Branching on symmetry in a 2-RDM bound: the out-of-plane π and unpaired electrons of the radical cation of propiolic acid with its C1–C2 bond stretched to 1.75 Å

C₃H₂O₂⁺, the radical cation of propiolic acid (SMILES C#CC(=O)O, with its heavy atoms numbered from the left), with its C1–C2 bond stretched from 1.21 to 1.75 Å. It lies in the xy plane. Bond lengths in Å: C3–O4 1.21. We keep 7 electrons in 6 localized ROHF/6-31G* orbitals of the doublet, and freeze the other 28. Filled in the mean field: 1 = pz(O5), 2 = πz(C3–O4), 3 = πz(C1–C2). Half filled: 4 = p(C1). Empty: 5 = πz*(C1–C2), 6 = πz*(C3–O4).

H = Σ h_pq E_pq + ½ Σ (pq|rs)(E_pq E_rs − δ_qr E_ps), where E_pq = a_p†a_q + b_p†b_q, and a and b annihilate up and down electrons. Our bounds are for this finite model, defined by these rounded integrals, with h_pq = h_qp, (pq|rs) = (qp|rs) = (rs|pq) and all others zero. Repulsion integrals under 8 were replaced by their mean field. All energies are in millihartree.
h11 = −2606, h22 = −2541, h33 = −2308, h44 = −1968, h55 = −1972, h66 = −2227, h12 = −74, h13 = −55, h15 = −12, h16 = −31, h23 = −104, h25 = −30, h26 = −54, h35 = 146, h36 = −60, h56 = 44
(11|11) = 715, (11|22) = 268, (11|33) = 206, (11|44) = 136, (11|55) = 157, (11|66) = 397, (22|22) = 627, (22|33) = 238, (22|44) = 160, (22|55) = 187, (22|66) = 482, (33|33) = 452, (33|44) = 325, (33|55) = 380, (33|66) = 280, (44|44) = 576, (44|55) = 474, (44|66) = 168, (55|55) = 497, (55|66) = 202, (66|66) = 533
(12|12) = 8, (16|16) = 66, (25|25) = 12, (26|26) = 122, (34|34) = 8, (35|35) = 113, (36|36) = 25, (45|45) = 24, (56|56) = 8
(11|15) = 24, (11|16) = −118, (11|23) = 20, (11|25) = 9, (11|26) = 61, (11|35) = −38, (11|36) = 33, (11|56) = −9, (22|12) = −16, (22|13) = 12, (22|16) = 60, (22|23) = 15, (22|25) = 56, (22|26) = −107, (22|35) = −46, (22|36) = 39, (22|56) = −27, (33|12) = 9, (33|16) = 23, (33|25) = −10, (33|26) = 29, (33|35) = −72, (33|36) = −44, (33|56) = 31, (44|13) = −10, (44|15) = −12, (44|16) = 10, (44|23) = −22, (44|25) = −35, (44|35) = 100, (44|36) = −26, (44|56) = 11, (55|13) = −10, (55|15) = −10, (55|16) = 14, (55|23) = −20, (55|25) = −33, (55|26) = 12, (55|35) = 67, (55|36) = −34, (55|56) = 18, (66|12) = 13, (66|13) = 17, (66|16) = 43, (66|23) = 30, (66|25) = 30, (66|26) = 32, (66|35) = −64, (66|36) = 50, (66|56) = −11
(12|16) = 10, (12|26) = 27, (23|26) = 15, (23|35) = −11, (23|36) = 9, (25|26) = −21, (25|35) = −17, (26|35) = −9, (26|36) = 10, (26|56) = 14, (34|45) = 12, (35|36) = 12, (35|56) = −13, (36|56) = −11

We want a narrow window on the energy E of the lowest doublet. Does symmetry help more than further positivity conditions? The variational 2-RDM (two-electron reduced density matrix) lower bound, or bootstrap, is a semidefinite program. Its unknowns are the one- and two-body moments (expectation values), and it minimizes ⟨H⟩ under conditions that the true state meets. The moments that it finds, the minimizer, need not be those of any state. They can be taken real, and averaged over spin rotations and the changes of orbitals' signs that leave H unchanged. For an open shell, averaging over rotations makes the program smaller but the bound weaker. We start with the sum rules ⟨N⟩ = 7, ⟨E_pq N⟩ = 7⟨E_pq⟩ and ⟨S²⟩ = ¾, and with ⟨O†O⟩ ≥ 0 for every O that removes two electrons (the P condition), adds two (Q) or moves one (G). Our plan from the start is to branch on a symmetry. In the first step we compare that with some cheap conditions, and then we set a target for the gap. At each later step we try further conditions, going on to larger ones, up to a limit, if none gains much. We shortlist them by their results, and from that list keep the cheapest that meets the target, or else the cheapest that gains at least two thirds as much as the best.

For orbital 1, say, α1 = a1†a1, β1 = b1†b1, α1′ = 1 − α1, n1 = E11, m1 = 2 − n1, q1 = n1 − 1, S1 is its spin, and z1, s1 and d1 project on zero, single and double occupation. A configuration lists the number of electrons in each orbital. The upper bound comes from a trial state, here the lowest doublet eigenvector, at −11076.250. Its main configurations, with their weights rounded down, are 222100 83.2%, 220120 6.3%, 221110 5.8%, 202102 1.3%, 211120 0.88%, 212110 0.67%. Numbers are computed in floating point unless they are called proved. Proved bounds are rounded outwards. Unproved energies and gains can be off by 1 in their last digit, as we round them so that they add up. Working uses the printed numbers, an expectation value given without working uses the unrounded moments, and a 0 may be a small number rounded.

Step 1. P, Q and G give −11084.107, which leaves a gap of 7.857. We show a few of the moments, rounded, in units of 10⁻⁴. We mostly pick ones that differ a lot from the trial state's, or that a test below depends on.
moment | meaning | trial state | minimizer
m2n6 | holes in πz(C3–O4) times electrons in πz*(C3–O4) | 778 | 917
m3n6 | holes in πz(C1–C2) times electrons in πz*(C3–O4) | 133 | 594
m3q4 | holes in πz(C1–C2) times excess electrons in p(C1) | 0 | −433
q4n5 | excess electrons in p(C1) times electrons in πz*(C1–C2) | 0 | −476
S4·S6 | spin correlation of p(C1) and πz*(C3–O4) | 0 | 112
E53² | a pair from πz(C1–C2) to πz*(C1–C2) | −4698 | −5067
E62² | a pair from πz(C3–O4) to πz*(C3–O4) | −2469 | −2633
Against the trial state, the minimizer changes the terms of H that move no electrons by +4.39. Among the others, it saves most on moving a pair from πz(C1–C2) to πz*(C1–C2) (−4.16), then a pair from πz(C3–O4) to πz*(C3–O4) (−2.01), then an electron from πz(C1–C2) to πz*(C3–O4) (−1.56).

To find the numbered tests, we scan thousands of simple inequalities at the minimizer, and pick a few that it breaks, favouring short ones with a large estimated gain.

(1) An odd number of electrons in πz(C3–O4), πz(C1–C2) and πz*(C3–O4) leaves a net spin. With Y = m2 + m3 − n6 − 1 and T = S2 + S3 + S6, Y + 2Tz is odd, so its square is at least 1, and averaging over rotations gives 3Y² + 4T² ≥ 3.
⟨Y²⟩ = ⟨1 − m2 − m3 + 3 n6 + 2 z2 + 2 z3 + 2 d6 + 2 m2m3 − 2 m2n6 − 2 m3n6⟩ = 10000 − 718 − 2160 + 3(543) + 2(228) + 2(801) + 2(240) + 2(236) − 2(917) − 2(594) = 8739
⟨T²⟩ = ⟨¾ s2 + ¾ s3 + ¾ s6 + 2 S2·S3 + 2 S2·S6 + 2 S3·S6⟩ = ¾(262) + ¾(559) + ¾(63) + 2(−104) + 2(−31) + 2(−21) = 351
⟨3Y² + 4T² − 3⟩ = 3(8739) + 4(351) − 30000 = −2379, which is impossible. The trial state gives 487.

Erdahl's T1 condition is ⟨O†O + OO†⟩ ≥ 0 for any sum O of products of three annihilators. The three-body terms cancel. T2 is like T1, but for products of a creator followed by two annihilators. Braces limit O to some orbitals. Three sets in braces give the orbitals for each of O's three factors. Doublet or quartet limits O to that spin. We can ask that a few orbitals have a positive reduced density matrix, with only the electron numbers and spins that the other orbitals can complete. Its higher moments are new unknowns, shared with any other condition on those orbitals.
A condition's cost is its number of Lagrange multipliers: one for an equation or inequality, and r(r + 1)/2 for each spin block with r rows, which makes 2034 for P, Q and G. Its least eigenvalue is that of its matrix at the current minimizer, in the moments' units, with a row for each distinct product of operators. Its gain is the rise in the bound when we add it and solve again. A density matrix has a row for each allowed state. Higher moments are chosen to make the least eigenvalue as large as possible, even where kept conditions share them.
To search for good orbitals for a type of condition, we estimate the gains of many choices, solve with up to three of the most promising, and list the best. Other candidates may just take the orbitals of a numbered test. In all we solve with 10 conditions, and list 5.
condition | cost | least eigenvalue | gain
(1) for every choice of orbitals | 20 | – | 1.252
density matrix of {2,3,6} | 104 | −6.6 | 1.926
T1 on {2,3,4,5} | 220 | −199 | 2.667
quartet T2 on {2,3,5,6} | 300 | −116 | 1.965
T1 on {3,5}{2,3,4}{4,5,6} | 396 | −234 | 4.217

Now consider symmetry. Every term of H changes the number of electrons in {4} by an even amount, so an eigenstate can be taken to have a definite parity there, which is that of the number of singly occupied orbitals.
{4} is odd in the trial state, which requires −1 + s4 = 0. The minimizer has ⟨−1 + s4⟩ = −10000 + 9931 = −69, which shows that it mixes in the other parity.

We can add the density matrix of such a set with both parities, or branch: solve once with only its even states and once with only its odd ones, and take the lower of the two bounds.
orbitals | both parities | even | odd | gain
{4} | −11084.107 | −11000.966 | −11081.752 | 2.355
As planned, we branch on {4}, which gains less than the best of the conditions above, even though we put a low cap on their cost. Adding all of T1 instead would gain 6.046 at a cost of 2695. The even branch is already above the trial state, so only the odd one needs more work, and its gap is 5.502. We set a target of 0.7. From now on, a density matrix keeps only the states that can occur in that branch.

Step 2.
moment | meaning | trial state | minimizer
d5 | πz*(C1–C2) doubly occupied | 752 | 859
S1·S4 | spin correlation of pz(O5) and p(C1) | −2 | −66
S2·S4 | spin correlation of πz(C3–O4) and p(C1) | −48 | −201
S4·S5 | spin correlation of p(C1) and πz*(C1–C2) | 144 | 368
E53 | an electron from πz(C1–C2) to πz*(C1–C2) | 1621 | 1591

The negative eigenvalues of the whole T1 matrix, over spin orbitals, add up to −2045 in those units, with most weight on products of the orbitals 345 (29%), 246 (12%), 236 (10%) and 245 (6%). Those of T2 add up to −9456, led by 5†45 (8%), 3†34 (8%), 4†35 (6%) and 3†35 (6%).

(2) The spin of p(C1) can couple to πz*(C1–C2) only while that holds one electron, and S4·S5 is −¾ in a singlet and ¼ in a triplet. So S4·S5 ≤ ¼ s5.
⟨¼ s5 − S4·S5⟩ = ¼(779) − 368 ≈ −173, which is impossible. The trial state gives 37. Mixing in 173/210 ≈ 82% of the trial state would repair it, so alone it can close at most that much of the gap.

(3) The spin of pz(O5) can't pair fully with p(C1) and πz*(C1–C2) at once. They have spin j ≤ 1, and its product with a spin ½ is at least −(j + 1)/2. So S1·(S4 + S5) ≥ −s1.
⟨s1 + S1·S4 + S1·S5⟩ = 31 + (−66) + (−15) = −50, which is impossible. The trial state gives 13. So alone it can close at most 50/63 ≈ 79% of the gap.

T2′ extends T2 by letting each of its two squares add its own single annihilators, on any of the same orbitals, to O.
We solve with 16 conditions, and list 8.
condition | cost | least eigenvalue | gain
(3) alone | 1 | – | 0.016
(2) alone | 1 | – | 0.346
density matrix of {4,5} | 4 | −173 | 0.346
T1 on {3,4,5} | 37 | −255 | 1.271
quartet T2 on {1,3,5,6}†{2,6}{3,6} | 78 | −51 | 0.717
T2′ on {4,5} | 81 | −136 | 0.090
quartet T2 on {2,3,5,6} | 300 | −77 | 1.224
T1 on {3,5}{2,3,4}{4,5,6} | 396 | −308 | 2.381
We keep T1 on {3,5}{2,3,4}{4,5,6}, and the gap falls to 3.121.

Step 3.
moment | meaning | trial state | minimizer
d6 | πz*(C3–O4) doubly occupied | 185 | 220
m2n6 | holes in πz(C3–O4) times electrons in πz*(C3–O4) | 778 | 877
n5n6 | electrons in πz*(C1–C2) times electrons in πz*(C3–O4) | 156 | 422
S4·S6 | spin correlation of p(C1) and πz*(C3–O4) | 0 | 96
E61² | a pair from pz(O5) to πz*(C3–O4) | −882 | −1125

The negative eigenvalues of T1 add up to −755, led by 246 (16%), 236 (12%), 126 (10%) and 256 (8%). Those of T2 add up to −4029, led by 3†35 (6%), 6†46 (5%), 6†26 (5%) and 6†56 (5%).

(4) W = S5·S6 − 2 S4·S6 vanishes unless πz*(C3–O4) has an unpaired electron. If only orbital 5 has one too, W ≥ −¾, and if only 4 has, W ≥ −½. If both have, W is −¼ in the quartet and ¼ ± ½√7 in the doublets. So, rounding down, W ≥ −(9/8) s6.
⟨(9/8) s6 + S5·S6 − 2 S4·S6⟩ = (9/8)(79) + (−52) − 2(96) ≈ −155, which is impossible. The trial state gives 92.

(5) This tests the amplitude for moving a pair from pz(O5) to πz(C3–O4) with the T1 operators u = a2b2a6, v = a1b1a6, w = a3b3a6 and x = a5a6b6, writing (u,v) for ⟨u†v + vu†⟩.
(u,u) = ⟨α2β2α6 + α2′β2′α6′⟩ = ⟨½ n6 + z2 − ½ m2n6⟩ = ½(519) + 221 − ½(877) = 42
(v,v) = ⟨α1β1α6 + α1′β1′α6′⟩ = ⟨½ n6 + z1 − ½ m1n6⟩ = ½(519) + 34 − ½(163) = 212
(w,w) = ⟨α3β3α6 + α3′β3′α6′⟩ = ⟨½ n6 + z3 − ½ m3n6⟩ = ½(519) + 684 − ½(341) = 773
(x,x) = ⟨α5α6β6 + α5′α6′β6′⟩ = ⟨1 − ½ n5 − n6 + d6 + ½ n5n6⟩ = 10000 − ½(2342) − 519 + 220 + ½(422) = 8741
(u,v) = ⟨a2†b2†b1a1⟩ = ⟨½ E21²⟩ = ½(143) = 71.5
(u,w) = ⟨a3†b3†b2a2⟩ = ⟨½ E32²⟩ = ½(212) = 106
(u,x) = ⟨−a5†b6†b2a2⟩ = ⟨−½ E52E62⟩ = −½(808) = −404
(v,w) = ⟨a3†b3†b1a1⟩ = ⟨½ E31²⟩ = ½(44) = 22
(v,x) = ⟨−a5†b6†b1a1⟩ = ⟨−½ E51E61⟩ = −½(−28) = 14
(w,x) = ⟨−a5†b6†b3a3⟩ = ⟨−½ E53E63⟩ = −½(−295) = 147.5
For O = 20u − 6v − 3w + x, (O,O) = 400(42) + 36(212) + 9(773) + 8741 − 240(71.5) − 120(106) + 40(−404) + 36(22) − 12(14) − 6(147.5) = −6171, which is impossible. The trial state gives 7142.

We solve with 16 conditions, and list 8.
condition | cost | least eigenvalue | gain
(5) with any coefficients | 10 | −14 | 0.120
T2′ on {4,6} | 81 | −90 | 0.035
(4) for every choice of orbitals | 120 | – | 0.049
T1 on {6}{1,2,3,5}{1,2,3,6} | 211 | −24 | 0.408
density matrices of {2,5,6}, {3,4,5} and {3,5,6} | 221 | −7.0 | 1.533
quartet T2 on {2,3,5,6} | 300 | −45 | 0.728
T2 on {2,6}†{2,6}{2,3,5} | 308 | −41 | 0.479
quartet T2 on {2,3,6}†{2,4,6}{3,4,5,6} | 378 | −37 | 0.511
We keep the density matrices of {2,5,6}, {3,4,5} and {3,5,6}, and the gap falls to 1.588.

Step 4.
moment | meaning | trial state | minimizer
m2n6 | holes in πz(C3–O4) times electrons in πz*(C3–O4) | 778 | 832
m3n6 | holes in πz(C1–C2) times electrons in πz*(C3–O4) | 133 | 215
n5n6 | electrons in πz*(C1–C2) times electrons in πz*(C3–O4) | 156 | 283
S4·S6 | spin correlation of p(C1) and πz*(C3–O4) | 0 | 61
E32 | an electron from πz(C3–O4) to πz(C1–C2) | 567 | 629
Against the trial state, the minimizer changes the terms of H that move no electrons by +4.87. Among the others, it saves most on moving an electron from πz(C3–O4) to πz(C1–C2) (−1.10), then an electron from πz(C1–C2) to πz*(C3–O4) (−0.86), then a pair from pz(O5) to πz*(C3–O4) (−0.81).

The negative eigenvalues of T1 add up to −268, led by 246 (22%), 266 (11%), 155 (8%) and 256 (7%). Those of T2 add up to −1622, led by 6†46 (6%), 2†26 (5%), 2†25 (5%) and 2†23 (4%).

(6) An odd number of electrons in pz(O5), πz(C3–O4), πz(C1–C2) and πz*(C3–O4) leaves a net spin. With Y = m1 + m2 + m3 − n6 − 1 and T = S1 + S2 + S3 + S6, Y + 2Tz is odd, so 3Y² + 4T² ≥ 3.
⟨Y²⟩ = ⟨1 − m1 − m2 − m3 + 3 n6 + 2 z1 + 2 z2 + 2 z3 + 2 d6 + 2 m1m2 + 2 m1m3 − 2 m1n6 + 2 m2m3 − 2 m2n6 − 2 m3n6⟩ = 9225
⟨T²⟩ = ⟨¾ s1 + ¾ s2 + ¾ s3 + ¾ s6 + 2 S1·S2 + 2 S1·S3 + 2 S1·S6 + 2 S2·S3 + 2 S2·S6 + 2 S3·S6⟩ = 526
⟨3Y² + 4T² − 3⟩ = 3(9225) + 4(526) − 30000 = −221, which is impossible. The trial state gives 17.7.

(7) This tests the amplitude for moving an electron from πz(C3–O4) to πz(C1–C2) with the T1 operators u = a2a6b6, v = a3a5b5, w = a3a6b6 and x = a1b1a2.
(u,u) = ⟨α2α6β6 + α2′α6′β6′⟩ = ⟨½ m2 + d6 − ½ m2n6⟩ = 115
(v,v) = ⟨α3α5β5 + α3′α5′β5′⟩ = ⟨½ m3 + d5 − ½ m3n5⟩ = 66
(w,w) = ⟨α3α6β6 + α3′α6′β6′⟩ = ⟨½ m3 + d6 − ½ m3n6⟩ = 1121
(x,x) = ⟨α1β1α2 + α1′β1′α2′⟩ = ⟨1 − m1 − ½ m2 + z1 + ½ m1m2⟩ = 9632
(u,v) = 0
(u,w) = ⟨−a3†a2 + a3†a2α6 + a3†a2β6⟩ = ⟨−½ E32 + ½ E32n6⟩ = −315
(u,x) = ⟨a6†b6†b1a1⟩ = ⟨½ E61²⟩ = −503
(v,w) = ⟨a6†b6†b5a5⟩ = ⟨½ E65²⟩ = 69
(v,x) = 0
(w,x) = 0
For O = 20u − 6v + 6w + x, (O,O) = 400(115) + 36(66) + 36(1121) + 9632 − 240(0) + 240(−315) + 40(−503) − 72(69) − 12(0) + 12(0) = −2324, which is impossible. The trial state gives 4562. So alone it can close at most 2324/6886 ≈ 34% of the gap.

We solve with 25 conditions, and list 12.
condition | cost | least eigenvalue | gain
(7) alone | 1 | – | 0.024
(6) alone | 1 | – | 0.050
quartet T2 on {2,3,5} | 45 | −7.4 | 0.008
T2 on {4}†{2,3,5}{3,5,6} | 126 | −34 | 0.020
T1 on {5}{3,5,6}{1,2,3,5} | 135 | −4.5 | 0.052
T1 on {1,2,3,6} | 220 | −14 | 0.342
quartet T2 on {2,3,5,6} | 300 | −15 | 0.220
quartet T2 on {2,5,6}†{1,3,5,6}{2,3,5,6} | 465 | −17 | 0.241
T1 on {2,3,6}{1,2,5,6}{1,3,5,6} | 796 | −20 | 0.776
quartet T2 on {1,2,3,6}†{1,3,5,6}{2,3,5,6} | 820 | −25 | 0.532
T1 on {1,2,3,5,6} | 875 | −21 | 0.843
T2 on {2,3,6}†{2,3,5}{2,5,6} | 1074 | −15 | 0.290
We keep T1 on {2,3,6}{1,2,5,6}{1,3,5,6}, and the gap falls to 0.812.

Step 5.
moment | meaning | trial state | minimizer
m1n5 | holes in pz(O5) times electrons in πz*(C1–C2) | 32 | 89
S2·S5 | spin correlation of πz(C3–O4) and πz*(C1–C2) | −41 | −65
S4·S6 | spin correlation of p(C1) and πz*(C3–O4) | 0 | 31
E32 | an electron from πz(C3–O4) to πz(C1–C2) | 567 | 594
E63 | an electron from πz(C1–C2) to πz*(C3–O4) | −310 | −289

The negative eigenvalues of T1 add up to −61, led by 246 (31%), 155 (24%), 345 (20%) and 355 (7%). Those of T2 add up to −742, led by 2†24 (6%), 2†25 (6%), 6†46 (5%) and 2†23 (5%).

A triangle inequality says that the probabilities of an occupation pattern on three spin orbitals and of its opposite have a nonnegative sum.
We solve with 11 conditions, and list 6.
condition | cost | least eigenvalue | gain
T1 on {1,5}{3,5}{1,2,3,6} | 281 | −10 | 0.048
density matrices of {1,2,5}, {2,3,5} and {2,3,6} | 294 | −0.38 | 0.081
all triangle inequalities | 440 | 0 | 0.000
T2′ on {1,2,5} | 606 | −2.1 | 0.002
quartet T2 on {2,3,5,6}†{1,3,5,6}{2,3,5,6} | 820 | −9.5 | 0.150
T1 on {1,2,3,5,6} | 875 | −12 | 0.067
The last addition has cut the gain of T1 on {1,2,3,5,6} from 0.843 to 0.067. We keep quartet T2 on {2,3,5,6}†{1,3,5,6}{2,3,5,6}, and the gap falls to 0.662.

That meets the target. Without branching, the same additions and the density matrix of {4} with both parities would leave 1.352. For comparison, the odd branch would leave 1.131 with all of T1 at a cost of 2695, or 0.085 with all of T2′ at a cost of 30201.

For the member of the multiplet with Sz = S, which S₊ annihilates, instead of the average over rotations, P, Q and G alone would cost 5772 and leave an energy gap of 2.799.

For the conditions that we kept, the Lagrange multipliers write H as a constant plus terms with nonnegative expectation values (a sum-of-squares certificate, too long to print). Rounding them and the trial state, checking in exact arithmetic and rounding the result outwards proves that the even branch is at least −11000.967, and that −11076.913 ≤ E ≤ −11076.250.
Evaluating the certificate in the trial state shows where the remaining gap is, rounded so as to add up: 0.030 in P, 0.059 in Q, 0.137 in G, 0.212 in the density matrices of {2,5,6}, {3,4,5} and {3,5,6}, 0.114 in T1 on {2,3,6}{1,2,5,6}{1,3,5,6} and 0.110 in quartet T2 on {2,3,5,6}†{1,3,5,6}{2,3,5,6}. The other conditions have under 0.001 each.